Ten strictly correlated electrons in a Gaussian dot with a power-law core

In the continuous plane, ten electrons have a density ρ that is the sum of a part ∝ (1 + r²/4)⁻⁴, holding 1, and a part ∝ exp(−r²/4), holding 9. Pairs at distance d repel with w = 1/d. V is the least mean repulsion of any plan, a joint distribution of the 10 positions with density ρ.

Bounds on V are rounded outwards (lower ones down, upper ones up), and percentages come from the printed numbers unless stated otherwise.

A first bound uses only ∫r²ρ = 1·2 + 9·4 = 38. As Σ_{i<j} d² = 10Σ|r_i|² − |Σr_i|², the mean d² of the 45 pairs is at most (2/9)·38 ≈ 8.44, and since w is falling and convex in d², V is at least 45 times w at that d²: V ≥ 15.4.

Upper bounds. The mean number N(r) within r is 1, 2, … at r = 0.599, 0.881, 1.12, 1.36, 1.59, 1.85, 2.13, 2.48, 2.98. Cut ρ into 2000 thin annuli of equal weight, deal them into 200 equally likely configurations, optimize each one's angles and rotate it at random. Placing electrons at N(r) = t, 1 + t, 2 + t, … for 0 < t < 1 gives V ≤ 20.7385, the zigzag t, 2 − t, 2 + t, 4 − t, 4 + t, … gives 20.6631, and annealing the deal gives 20.6375 (6 s).

Lower bounds. Suppose w ≥ g = u(r) + u(r′) + Σ_{l≤L} K_l(r, r′) cos lθ at all radii and mutual angles θ, where each kernel K_l is positive semidefinite. Summed over all pairs and self-pairs, its term is a sum of squared multipole moments, which average at least those of ρ (zero for l > 0). So V ≥ 9∫ρu + ½∬ρρK₀ − ½Σ∫ρK_l(r, r). A semidefinite program finds g in 18 radial splines, and interval arithmetic checks it everywhere, lowering it slightly where needed. Gaps to the best plan are relative to its repulsion:
L | unknowns | V ≥ | gap | time | g at r = r′ = 1.6
0 | 171 | 15.2702 | 26% | 5 s | 0.312
1 | 342 | 19.0418 | 7.7% | 8 s | 0.439 + 0.177 cos θ
2 | 513 | 20.1866 | 2.2% | 8 s | 0.509 + 0.274 cos θ + 0.077 cos 2θ
3 | 684 | 20.5429 | 0.46% | 10 s | 0.553 + 0.340 cos θ + 0.124 cos 2θ + 0.037 cos 3θ
4 | 855 | 20.6180 | 0.094% | 14 s | 0.576 + 0.374 cos θ + 0.152 cos 2θ + 0.055 cos 3θ + 0.014 cos 4θ
6 | 1197 | 20.6217 | 0.077% | 18 s | 0.582 + 0.384 cos θ + 0.161 cos 2θ + 0.061 cos 3θ + 0.018 cos 4θ + 0.003 cos 5θ
8 | 1539 | 20.6226 | 0.072% | 26 s | 0.582 + 0.384 cos θ + 0.160 cos 2θ + 0.061 cos 3θ + 0.018 cos 4θ + 0.003 cos 5θ + 0.001 cos 8θ
Terms of g under 0.0005 in size are left out.

So 20.6226 ≤ V ≤ 20.6375. What follows is uncertified. In the best plan, multipole fluctuations account for 16% of the unrounded gap (l = 1), 13% (l = 2), 6% (l = 3), 2% (l = 4) and 2% (l = 5). The rest is any other l, w − g on the plan's pairs, and discretization.

The bound's derivative approximates the Kantorovich potential v = δV/δρ; a trap −v would balance the repulsion. The last three columns are averages over the best plan, for an electron at r and for the count within r:
r | N(r) | ρ | v − v(3.9) | r² × outward force | distance to nearest neighbour | count's variance
0.26 | 0.20 | 0.93 | 4.14 | 0.03 | 1.2 | 0.16
0.46 | 0.61 | 0.87 | 4.00 | 0.17 | 1.1 | 0.24
0.77 | 1.58 | 0.75 | 3.66 | 0.77 | 1.1 | 0.24
1 | 2.48 | 0.66 | 3.34 | 1.46 | 1.2 | 0.37
1.2 | 3.32 | 0.57 | 3.03 | 2.25 | 1.2 | 0.22
1.5 | 4.61 | 0.45 | 2.55 | 3.71 | 1.3 | 0.65
1.7 | 5.43 | 0.37 | 2.23 | 4.54 | 1.4 | 0.42
2 | 6.56 | 0.28 | 1.78 | 5.66 | 1.5 | 0.41
2.3 | 7.52 | 0.20 | 1.38 | 6.53 | 1.6 | 0.58
2.7 | 8.50 | 0.12 | 0.930 | 7.60 | 1.8 | 0.25
3.3 | 9.39 | 0.048 | 0.396 | 8.36 | 2.2 | 0.24
3.9 | 9.79 | 0.016 | 0 | 8.76 | 2.6 | 0.17

How closely the rounded series for g follow w at r = r′ = 1.6 (rounded and not yet lowered, they can slightly exceed it):
θ | w | L = 1 | L = 2 | L = 4 | L = 8
15° | 2.394 | 0.610 | 0.840 | 1.115 | 1.144
30° | 1.207 | 0.592 | 0.785 | 0.969 | 0.982
45° | 0.817 | 0.564 | 0.703 | 0.788 | 0.791
60° | 0.625 | 0.528 | 0.608 | 0.625 | 0.625
75° | 0.513 | 0.485 | 0.513 | 0.509 | 0.511
90° | 0.442 | 0.439 | 0.432 | 0.438 | 0.441
105° | 0.394 | 0.393 | 0.371 | 0.393 | 0.393
120° | 0.361 | 0.351 | 0.334 | 0.361 | 0.360
150° | 0.324 | 0.286 | 0.310 | 0.321 | 0.323
180° | 0.312 | 0.262 | 0.312 | 0.313 | 0.313

Each program's dual is a relaxed pair distribution. In any plan 10 + 2⟨Σ_{i<j} cos lθ⟩ is a mean square, but these distributions need to keep it nonnegative only for l ≤ L:
l | L = 1 | L = 2 | L = 4 | L = 8 | plan
1 | 0.3 | 0.1 | 0.3 | 0.3 | 0.2
2 | −74 | 1.9 | 0.4 | 0.4 | 0.2
3 | 35 | −63 | 4 | 4 | 1.8
4 | 81 | 43 | 5 | 5 | 5
5 | −26 | 12 | −10 | 1.3 | 2.6
6 | −44 | 58 | 55 | 35 | 35

Some of the plan's configurations, as radii and angles from the outermost, with their repulsion before rounding:
3.1 at 0°, 2.8 at 135°, 2.4 at 281°, 2.3 at 210°, 1.4 at 36°, 1.4 at 95°, 1.2 at 326°, 1.1 at 166°, 0.96 at 248°, 0.19 at 56°: repulsion 20.7
3.3 at 0°, 2.8 at 147°, 2.3 at 283°, 2.1 at 218°, 1.6 at 42°, 1.5 at 101°, 1.2 at 335°, 1.0 at 170°, 0.82 at 257°, 0.32 at 55°: repulsion 20.7
3.6 at 0°, 2.6 at 157°, 2.2 at 286°, 2.0 at 223°, 1.7 at 47°, 1.5 at 106°, 1.3 at 341°, 0.94 at 173°, 0.75 at 265°, 0.42 at 56°: repulsion 20.7
3.9 at 0°, 2.6 at 165°, 2.2 at 289°, 1.9 at 52°, 1.8 at 227°, 1.6 at 111°, 1.3 at 347°, 0.87 at 174°, 0.70 at 274°, 0.50 at 59°: repulsion 20.6
4.5 at 0°, 2.5 at 173°, 2.1 at 294°, 2.0 at 56°, 1.7 at 233°, 1.6 at 116°, 1.4 at 354°, 0.81 at 177°, 0.66 at 283°, 0.57 at 63°: repulsion 20.4